Testing the largest local energy for a well between two plateaus

(a) A particle on the line has H = −d²/dx² + V with V = 12 tanh⁴x − (1/2) tanh²x − (1/2) tanh x (ħ²/2m = 1). E₀ is its lowest energy. Put t = tanh x ∈ (−1, 1), so that t′ = 1 − t² and V = 12t⁴ − t²/2 − t/2, which tends to 12 on the left and 11 on the right. Let φ > 0 have −φ′/φ = W, where W = 4t − 1/2. Prove or refute the claim E₀ ≤ sup Hφ/φ.
(b) A particle on the line has H = −d²/dx² + V with V = 12 tanh⁴x − tanh²x − (1/2) tanh x (ħ²/2m = 1). Put t = tanh x ∈ (−1, 1), so that t′ = 1 − t² and V = 12t⁴ − t² − t/2, which tends to 23/2 on the left and 21/2 on the right. Let φ > 0 have −φ′/φ = W, where W = 3t. The rest is as in (a).
(c) A particle on the line has H = −d²/dx² + V with V = 12 tanh⁴x − 4 tanh²x − (1/2) tanh x (ħ²/2m = 1). Put t = tanh x ∈ (−1, 1), so that t′ = 1 − t² and V = 12t⁴ − 4t² − t/2, which tends to 17/2 on the left and 15/2 on the right. Let φ > 0 have −φ′/φ = W, where W = 3t − 1/2. The rest is as in (a).

Bounds are rounded outwards (lower ones down, upper ones up). Gaps and percentages come from the rounded numbers as printed.

(a) The local energy is U = Hφ/φ = V + W′ − W². Here
  W′ = 4 − 4t² and W² = 16t² − 4t + 1/4
  U = 12t⁴ − 41t²/2 + 7t/2 + 15/4
  47/12 − U = −12t⁴ + 41t²/2 − 7t/2 + 1/6 = (t − 1/12)²[(1 − t)(12t + 14) + 2111/348] + (16/87)(t − 37/96)² ≥ 0
so sup U ≤ 47/12 < 3.92. As W runs from −9/2 to 7/2, φ decays and its energy is an average of U, and the claim is true.

The other half of Barta's inequality, E₀ ≥ inf U, holds for any other W too, and needs no decay. With W = bt³ + at, U = −b²t⁶ + (−2ab − 3b + 12)t⁴ + (−a² − a + 3b − 1/2)t² − t/2 + a, and inf U is largest near a = 1.58 and b = 1.52. For W = 3t³/2 + 3t/2,
  W′ = −9t⁴/2 + 3t² + 3/2 and W² = 9t⁶/4 + 9t⁴/2 + 9t²/4
  U = −9t⁶/4 + 3t⁴ + t²/4 − t/2 + 3/2
  U − 11/8 = −9t⁶/4 + 3t⁴ + t²/4 − t/2 + 1/8 = (t − 1/3)²[(t + 1/3)²[(9/4)(t + 1)(1 − t) + 1/4] + 31/39] + (1/26)(t + 7/18)² ≥ 0
so E₀ ≥ 11/8 > 1.37.

Upper bound. Take ψ = χ = (sech x)^(5/2), so that ψ′/χ = −5t/2. Averaging over the normalized χ², (n + 5)⟨tⁿ⁺¹⟩ = n⟨tⁿ⁻¹⟩, so ⟨t⟩ = 0, ⟨t²⟩ = 1/6 and ⟨t⁴⟩ = 1/16. Then
  kinetic = ⟨25t²/4⟩ = 25/24
  potential = ⟨12t⁴ − t²/2 − t/2⟩ = 3/4 − 1/12 = 2/3
and E₀ ≤ 25/24 + 2/3 = 41/24 < 1.71.

So 1.37 ≤ E₀ ≤ 1.71, a gap of 19% of the zero-point energy (1.78). Numerically (uncertified) E₀ ≈ 1.670. On the same scale the lower bound misses it by 17%, and the upper bounds 3.92 and 1.71 by 126% and 2.2%.

(b) Here
  W′ = 3 − 3t² and W² = 9t²
  U = 12t⁴ − 13t² − t/2 + 3
  76/25 − U = −12t⁴ + 13t² + t/2 + 1/25 = (t + 1/50)²[(t + 1)(312/25 − 12t) + 316/625] + (13596/390625 − 613t/31250) ≥ 0
so sup U ≤ 76/25 = 3.04. As W runs from −3 to 3, φ decays and its energy is an average of U, and the claim is true.

With W = bt³ + at, U = −b²t⁶ + (−2ab − 3b + 12)t⁴ + (−a² − a + 3b − 1)t² − t/2 + a, and inf U is largest near a = 1.48 and b = 1.54. For W = 8t³/5 + 7t/5,
  W′ = −24t⁴/5 + 17t²/5 + 7/5 and W² = 64t⁶/25 + 112t⁴/25 + 49t²/25
  U = −64t⁶/25 + 68t⁴/25 + 11t²/25 − t/2 + 7/5
  U − 13/10 = (t − 1/4)²(1 − t)[(t + 1)[(64/25)(t + 1/4)² + 4/25] + 2/25] + (1/2)(t − 3/8)² + 3/640 ≥ 0
so E₀ ≥ 13/10 = 1.3.

Upper bound. Take ψ = χ = (sech x)^(5/2), so that ψ′/χ = −5t/2. Averaging over the normalized χ², (n + 5)⟨tⁿ⁺¹⟩ = n⟨tⁿ⁻¹⟩, so ⟨t⟩ = 0, ⟨t²⟩ = 1/6 and ⟨t⁴⟩ = 1/16. Then
  kinetic = ⟨25t²/4⟩ = 25/24
  potential = ⟨12t⁴ − t² − t/2⟩ = 3/4 − 1/6 = 7/12
and E₀ ≤ 25/24 + 7/12 = 13/8 = 1.625.

So 1.300 ≤ E₀ ≤ 1.625, a gap of 19% of the zero-point energy (1.72). Numerically (uncertified) E₀ ≈ 1.5781. On the same scale the lower bound misses it by 16%, and the upper bounds 3.040 and 1.625 by 85% and 2.7%.

(c) Here
  W′ = 3 − 3t² and W² = 9t² − 3t + 1/4
  U = 12t⁴ − 16t² + 5t/2 + 11/4
  23/8 − U = −12t⁴ + 16t² − 5t/2 + 1/8 = (t − 1/12)²[(1 − t)(12t + 14) + 887/564] + (25/141)(t + 37/120)² ≥ 0
so sup U ≤ 23/8 = 2.875. As W runs from −7/2 to 5/2, φ decays and its energy is an average of U, and the claim is true.

With W = kt³ + bt + a, U = −k²t⁶ + (−2bk − 3k + 12)t⁴ − 2akt³ + (−b² − b + 3k − 4)t² − (2ab + 1/2)t + b − a², and inf U is largest near a = −0.180, b = 1.04 and k = 1.55. For W = 8t³/5 + t − 3/20,
  W′ = −24t⁴/5 + 19t²/5 + 1 and W² = 64t⁶/25 + 16t⁴/5 − 12t³/25 + t² − 3t/10 + 9/400
  U = −64t⁶/25 + 4t⁴ + 12t³/25 − 6t²/5 − t/5 + 391/400
  U − 33/40 = (t − 5/12)²[(t + 1)[(t + 1/2)²(10456/3525 − 64t/25) + (24/1175)(t − 19/9)²] + 2183/64800] + (1/32)(t − 299/1620)² + 341/328050 ≥ 0
so E₀ ≥ 33/40 = 0.825.

Upper bound. Take ψ = χ = e^(x/4) sech²x, so that ψ′/χ = 1/4 − 2t. Averaging over the normalized χ², (n + 4)⟨tⁿ⁺¹⟩ = n⟨tⁿ⁻¹⟩ + (1/2)⟨tⁿ⟩, so ⟨t⟩ = 1/8, ⟨t²⟩ = 17/80 and ⟨t⁴⟩ = 61/640. Then
  kinetic = ⟨4t² − t + 1/16⟩ = 17/20 − 1/8 + 1/16 = 63/80
  potential = ⟨12t⁴ − 4t² − t/2⟩ = 183/160 − 17/20 − 1/16 = 37/160
and E₀ ≤ 63/80 + 37/160 = 163/160 < 1.019.

So 0.825 ≤ E₀ ≤ 1.019, a gap of 13% of the zero-point energy (1.51). Numerically (uncertified) E₀ ≈ 0.9665. On the same scale the lower bound misses it by 9.4%, and the upper bounds 2.875 and 1.019 by 126% and 3.5%.